Two-photon Rabi model with a Kerr term: lowest level of a sector

A doublet (σz = ±1, σ₊ = σ₋† = |↑⟩⟨↓|) couples to an untruncated oscillator a. In units of a's quantum,
H = a†a + 2.5σz + 0.1a†²a² + 0.25(a² + a†²)(σ₊ + σ₋).
Enclose the lowest energy E among the states that H connects to |0,↓⟩ (no quanta).

Bounds are rounded outwards (lower ones down, upper ones up). Gaps, misses and percentage errors come from the printed numbers.

a²σ₊ annihilates |0,↓⟩, and a†²σ₊ and a†²σ₋ alternately generate |0,↓⟩, |2,↑⟩, |4,↓⟩, |6,↑⟩, |8,↓⟩, …. In this chain d(n) = ⟨n|H|n⟩ and β(n) = ⟨n−1|H|n⟩², counting sites from 0.
|4j,↓⟩: d(2j) = 4j − 2.5 + 0.1(4j)(4j−1) = 1.6j² + 3.6j − 2.5, β(2j) = 0.0625(4j)(4j−1).
|4j+2,↑⟩: d(2j+1) = (4j+2) + 2.5 + 0.1(4j+2)(4j+1) = 1.6j² + 5.2j + 4.7, β(2j+1) = 0.0625(4j+2)(4j+1).
Thus d = −2.5, 4.7, 2.7, 11.5, 11.1, 21.5, 22.7, 34.7, … and β = 0, 0.125, 0.75, 1.875, 3.5, 5.625, 8.25, 11.375, ….

For any weight q > 0, a link can lower the energy by at most qψ(n)² + (β/q)ψ(n−1)², by a completed square. So H ≥ diag R, with R(n) = d(n) − q(n) − β(n+1)/q(n+1) and q(0) = 0. The weights q(2j) = 4j and q(2j+1) = 2(4j+2) give
R(2j) = 1.6j² + 3.6j − 2.5 − 4j − 0.03125(4j+1) = 1.6j² − 0.525j − 2.53125,
R(2j+1) = 1.6j² + 5.2j + 4.7 − 2(4j+2) − 0.0625(4j+3) = 1.6j² − 3.05j + 0.5125.
So R = −2.53125, 0.5125, −1.45625, −0.9375, 2.81875, … and E ≥ R(0) = −2.53125.

Now keep sites 0 to 3 exact. For the tail, q(2j) = 1.25(4j) and q(2j+1) = 2(4j+2) give
R(2j) = 1.6j² + 3.6j − 2.5 − 1.25(4j) − 0.03125(4j+1) = 1.6j² − 1.525j − 2.53125,
R(2j+1) = 1.6j² + 5.2j + 4.7 − 2(4j+2) − 0.05(4j+3) = 1.6j² − 3j + 0.55.
Beyond site 3, R(n) ≥ R(4) = 0.81875 ≥ x = −2.5178, so there the pivots of H − x, eliminated inwards by p(n) = d(n) − x − β(n+1)/p(n+1), are at least q(n). From q(4) = 10, rounding down:
p(3): 14.0178 − 3.5/10 → 13.6678
p(2): 5.2178 − 1.875/13.6678 → 5.0806
p(1): 7.2178 − 0.75/5.0806 → 7.0701
p(0): 0.0178 − 0.125/7.0701 → 0.0001
All are positive, so E ≥ −2.5178. The state ψ = (100, −5, 1) has Σψ² = 10026 and Σdψ² = −25000 + 117.5 + 2.7 = −24879.8, and the links subtract 2(500√0.125 + 5√0.75) ≥ 362.2, so ⟨H⟩ ≤ (−24879.8 − 362.2)/10026 ≤ −2.5176.

The coupling lowers the level by S = d(0) − E ≈ 0.0177. Each row is a separate certificate, whose pivots keep more digits than the worked ones.
last site kept | lower (pivots) | upper (chain cut there) | gap/S | time
1 | −2.51769 | −2.51731 | 0.021 | 3 ms
2 | −2.517682 | −2.517670 | 6.8e-4 | 3 ms
3 | −2.51768020 | −2.51767994 | 1.5e-5 | 3 ms
4 | −2.5176801342 | −2.5176801302 | 2.3e-7 | 3 ms

The bound −2.53125 misses by 77% of S, of which 57% is ⟨R⟩ − R(0) and 43% the dropped squares. Uncertified, ⟨a†a⟩ ≈ 0.00528 and ⟨σz⟩ ≈ −0.995.

Second-order perturbation theory about site 0 gives −2.5 − 0.125/7.2 ≈ −2.517361, which is too high by 1.8% of S. Fourth order adds (0.125/7.2²)(0.125/7.2 − 0.75/5.2) ≈ −0.000306, and the sum, −2.517667, is too high by 0.074% of S. Without the odd links (rotating-wave approximation) the lowest level is the unpaired |0,↓⟩, at −2.5, which is too high by 100% of S.

With the couplings scaled by λ, new round weights, and the miss and S taken from each row's upper bound:
λ | bound from the least R | E | its miss/S
0.25 | −2.50313 | [−2.50109, −2.50108] | 190%
0.5 | −2.51250 | [−2.50436, −2.50435] | 187%
1.5 | −2.5938 | [−2.5408, −2.5407] | 130%
2 | −2.6250 | [−2.5754, −2.5753] | 66%
3 | −2.875 | [−2.699, −2.698] | 89%